One electron on the bare nuclei of C₃H₈FNO (SMILES CNC(F)OC)

The 14 nuclei of C₃H₈FNO are fixed by this idealized Z-matrix, in bohr and degrees:
C1
N2 C1 2.75
C3 N2 2.75 C1 111
F4 C3 2.55 N2 108 C1 −60
O5 C3 2.65 N2 110 C1 −175
C6 O5 2.7 C3 112 N2 −85
H7 C1 2.05 N2 112 C3 60
H8 C1 2.05 N2 111 C3 −60
H9 C1 2.05 N2 109 C3 180
H10 N2 1.9 C1 109 H7 −55
H11 C3 2.05 N2 113 C1 60
H12 C6 2.05 O5 111 C3 −60
H13 C6 2.05 O5 111 C3 60
H14 C6 2.05 O5 108 C3 180
One nonrelativistic electron in ℝ³ has H = −½Δ − Σ Zᵢ/rᵢ in atomic units. We enclose the deepest levels of this ion, C₃H₈FNO⁴⁹⁺.

Bounds are rounded outwards (lower ones down, upper ones up). Percentages come from the printed numbers.

Near a nucleus Z, the other 13 attract by Φ + U₁ + U₂ + …, where the multipole Uₗ has the angular mean square (Mₗrˡ)²/(2l+1), so M₁ is the field. Its 1s level should be near e = −Z²/2 − Φ. Distances are shown rounded, but all sums use them unrounded.
C1: Φ = 7/2.75 + 6/4.53 + 9/5.17 + 8/6.86 + 6/8.19 + 3×1/2.05 + 1/3.82 + 1/5.09 + 1/8.74 + 1/7.67 + 1/10.0 ≈ 9.775, so e ≈ −27.775. The fields, 0.93 from N2, 0.34 from F4, 0.29 from C3, 0.24 from H7 and 9 more, combine to M₁ = 1.56; M₂ = 0.328 and M₃ = 0.225.
N2: Φ = 2×6/2.75 + 9/4.29 + 8/4.42 + 6/5.74 + 1/3.999 + 1/3.98 + 1/3.93 + 1/1.9 + 1/4.02 + 1/6.70 + 1/5.27 + 1/7.44 ≈ 11.319, so e ≈ −35.819. The fields, 0.79 from C1, 0.79 from C3, 0.49 from F4, 0.41 from O5 and 9 more, combine to M₁ = 1.48; M₂ = 0.385 and M₃ = 0.227.
C3: Φ = 6/4.53 + 7/2.75 + 9/2.55 + 8/2.65 + 6/4.44 + 1/5.06 + 1/5.03 + 1/6.30 + 1/3.72 + 1/2.05 + 2×1/4.96 + 1/6.18 ≈ 13.647, so e ≈ −31.647. The fields, 1.4 from F4, 1.1 from O5, 0.93 from N2, 0.30 from C6 and 9 more, combine to M₁ = 1.00; M₂ = 0.392 and M₃ = 0.421.
F4: Φ = 6/5.17 + 7/4.29 + 6/2.55 + 8/4.15 + 6/6.53 + 1/4.62 + 1/5.91 + 1/7.02 + 1/4.55 + 1/3.74 + 1/6.97 + 1/7.38 + 1/7.96 ≈ 9.413, so e ≈ −49.913. The fields, 0.92 from C3, 0.47 from O5, 0.38 from N2, 0.22 from C1 and 9 more, combine to M₁ = 2.02; M₂ = 0.480 and M₃ = 0.145.
O5: Φ = 6/6.86 + 7/4.42 + 6/2.65 + 9/4.15 + 6/2.7 + 1/7.45 + 1/7.52 + 1/8.34 + 1/4.67 + 1/3.89 + 2×1/3.93 + 1/3.86 ≈ 10.739, so e ≈ −42.739. The fields, 0.85 from C3, 0.82 from C6, 0.52 from F4, 0.36 from N2 and 9 more, combine to M₁ = 1.60; M₂ = 0.523 and M₃ = 0.211.
C6: Φ = 6/8.19 + 7/5.74 + 6/4.44 + 9/6.53 + 8/2.7 + 1/9.27 + 1/8.43 + 1/9.49 + 1/6.41 + 1/4.70 + 3×1/2.05 ≈ 9.808, so e ≈ −27.808. The fields, 1.1 from O5, 0.30 from C3, 0.24 from H12, 0.24 from H13 and 9 more, combine to M₁ = 1.65; M₂ = 0.384 and M₃ = 0.251.

Cutting space into disjoint balls and their exterior, with Neumann conditions, lowers every level. For a nucleus alone in a ball of radius d, the slopes of hydrogen's regular s and p solutions at Zd give floors, in units of Z²: F (d = 1.1) has its first two levels above −0.501×81 and −0.142×81; O (d = 0.7) has its first two levels above −0.503×64 and −0.181×64; N (d = 0.8) has its first two levels above −0.503×49 and −0.181×49; C (d = 0.8) has its first two levels above −0.509×36 and −0.193×36; H (d = 0.6) has no level under −2.557. In C3's ball the others attract by at most Σ Z/(distance − 0.8) ≈ 6/3.73 + 7/1.95 + 9/1.75 + 8/1.85 + 6/3.64 + 1/4.26 + 1/4.23 + 1/5.50 + 1/2.92 + 1/1.25 + 2×1/4.16 + 1/5.38, which rounds up to 18.8. The exterior's potential is harmonic, so it is lowest on some ball's surface. For each ball, here are that attraction, the floors under its first two levels, and the floor under the potential on its surface.
ball | others | first | second | surface
C1 | 12.8 | −31.2 | −19.8 | −20.3
N2 | 14.9 | −39.6 | −23.8 | −23.7
C3 | 18.8 | −37.2 | −25.8 | −26.3
F4 | 13.4 | −54.0 | −25.0 | −21.6
O5 | 13.5 | −45.7 | −25.1 | −25.0
C6 | 12.9 | −31.3 | −19.9 | −20.4
H10 (the worst H) | 15.9 | −18.5 | – | −17.6
So at most 6 levels lie under ρ = −26.3, set by C3's surface, and the ground energy is at least −54, against −1250 for the united atom.

With that count, Temple's lower bound lies about σ²/(−26.3 − e) under the energy of a trial function with variance σ². A plain 1s has σ² ≈ M₁²/Z² + 9M₂²/2Z⁴ + 45M₃²/Z⁶. The factor 1 + Σ Uₗ(1/(lZ²) + r/((l+1)Z)), over l ≤ L, cancels those multipoles and gains about 9M₁²/4Z⁴ + 15M₂²/2Z⁶ + 525M₃²/8Z⁸.
C1: σ² ≈ 1.56²/36 + 0.328²/288 + 0.225²/1037 ≈ 0.068, and with every remainder bounded it is at most 0.069, costing 0.069/1.48 = 0.047. Polarizing gains 0.0042 + 1.7×10⁻⁵ + 2.0×10⁻⁶, and leaves σ² ≤ 0.00093, 0.00025, 0.00018 for L = 1, 2, 3.
N2: σ² ≈ 1.48²/49 + 0.385²/534 + 0.227²/2614 ≈ 0.045, and with every remainder bounded it is at most 0.046, costing 0.046/9.52 = 0.0048. Polarizing gains 0.0021 + 9.4×10⁻⁶ + 5.9×10⁻⁷, and leaves σ² ≤ 0.00037, 6.2×10⁻⁵, 3.7×10⁻⁵ for L = 1, 2, 3.
C3: σ² ≈ 1.00²/36 + 0.392²/288 + 0.421²/1037 ≈ 0.028, and with every remainder bounded it is at most 0.030, costing 0.030/5.35 = 0.0056. Polarizing gains 0.0017 + 2.5×10⁻⁵ + 6.9×10⁻⁶, and leaves σ² ≤ 0.00071, 0.00027, 5.4×10⁻⁵ for L = 1, 2, 3.
F4: σ² ≈ 2.02²/81 + 0.480²/1458 + 0.145²/11810 ≈ 0.051, and with every remainder bounded it is at most 0.051, costing 0.051/23.6 = 0.0022. Polarizing gains 0.0014 + 3.3×10⁻⁶ + 3.2×10⁻⁸, and leaves σ² ≤ 0.00024, 1.8×10⁻⁵, 1.5×10⁻⁵ for L = 1, 2, 3.
O5: σ² ≈ 1.60²/64 + 0.523²/910 + 0.211²/5825 ≈ 0.040, and with every remainder bounded it is at most 0.041, costing 0.041/16.4 = 0.0025. Polarizing gains 0.0014 + 7.8×10⁻⁶ + 1.7×10⁻⁷, and leaves σ² ≤ 0.00035, 2.5×10⁻⁵, 1.6×10⁻⁵ for L = 1, 2, 3.
C6: σ² ≈ 1.65²/36 + 0.384²/288 + 0.251²/1037 ≈ 0.076, and with every remainder bounded it is at most 0.077, costing 0.077/1.51 = 0.051. Polarizing gains 0.0047 + 2.4×10⁻⁵ + 2.5×10⁻⁶, and leaves σ² ≤ 0.0013, 0.00032, 0.00023 for L = 1, 2, 3.

Lehmann's method treats the 6 functions together: if (H−λ)(H−ρ) is negative on the span of m of them, m levels lie between λ and ρ. Terms between sites are bounded by Cauchy–Schwarz. This and Ritz's upper bounds take 1.0 s of interval arithmetic. The table has each level's enclosure without polarization, its widths before rounding as L grows, and the best enclosure.
level | near | L=0 | widths at L=1, 2, 3 | best | width/Φ
1 | F4 | [−49.9150, −49.9128] | 1×10⁻⁵, 6×10⁻⁷, 5×10⁻⁷ | [−49.9142223, −49.9142216] | 7×10⁻⁶%
2 | O5 | [−42.7413, −42.7387] | 2×10⁻⁵, 1×10⁻⁶, 8×10⁻⁷ | [−42.7401602, −42.7401593] | 8×10⁻⁶%
3 | N2 | [−35.8242, −35.8194] | 4×10⁻⁵, 6×10⁻⁶, 3×10⁻⁶ | [−35.821488, −35.821484] | 4×10⁻⁵%
4 | C3 | [−31.6525, −31.6469] | 0.0001, 5×10⁻⁵, 1×10⁻⁵ | [−31.648729, −31.648718] | 8×10⁻⁵%
5 | C6 | [−27.859, −27.808] | 0.0008, 0.0002, 0.0001 | [−27.8130, −27.8128] | 0.002%
6 | C1 | [−27.822, −27.775] | 0.0006, 0.0002, 0.0001 | [−27.7797, −27.7795] | 0.002%

The C levels spread over at least 3.86, from C3 up to C1. To more digits C6's e is in [−27.8080534, −27.8080533], so level 5 lies between 0.00474 and 0.00495 below it. The balls' −54 was 8.2% too low.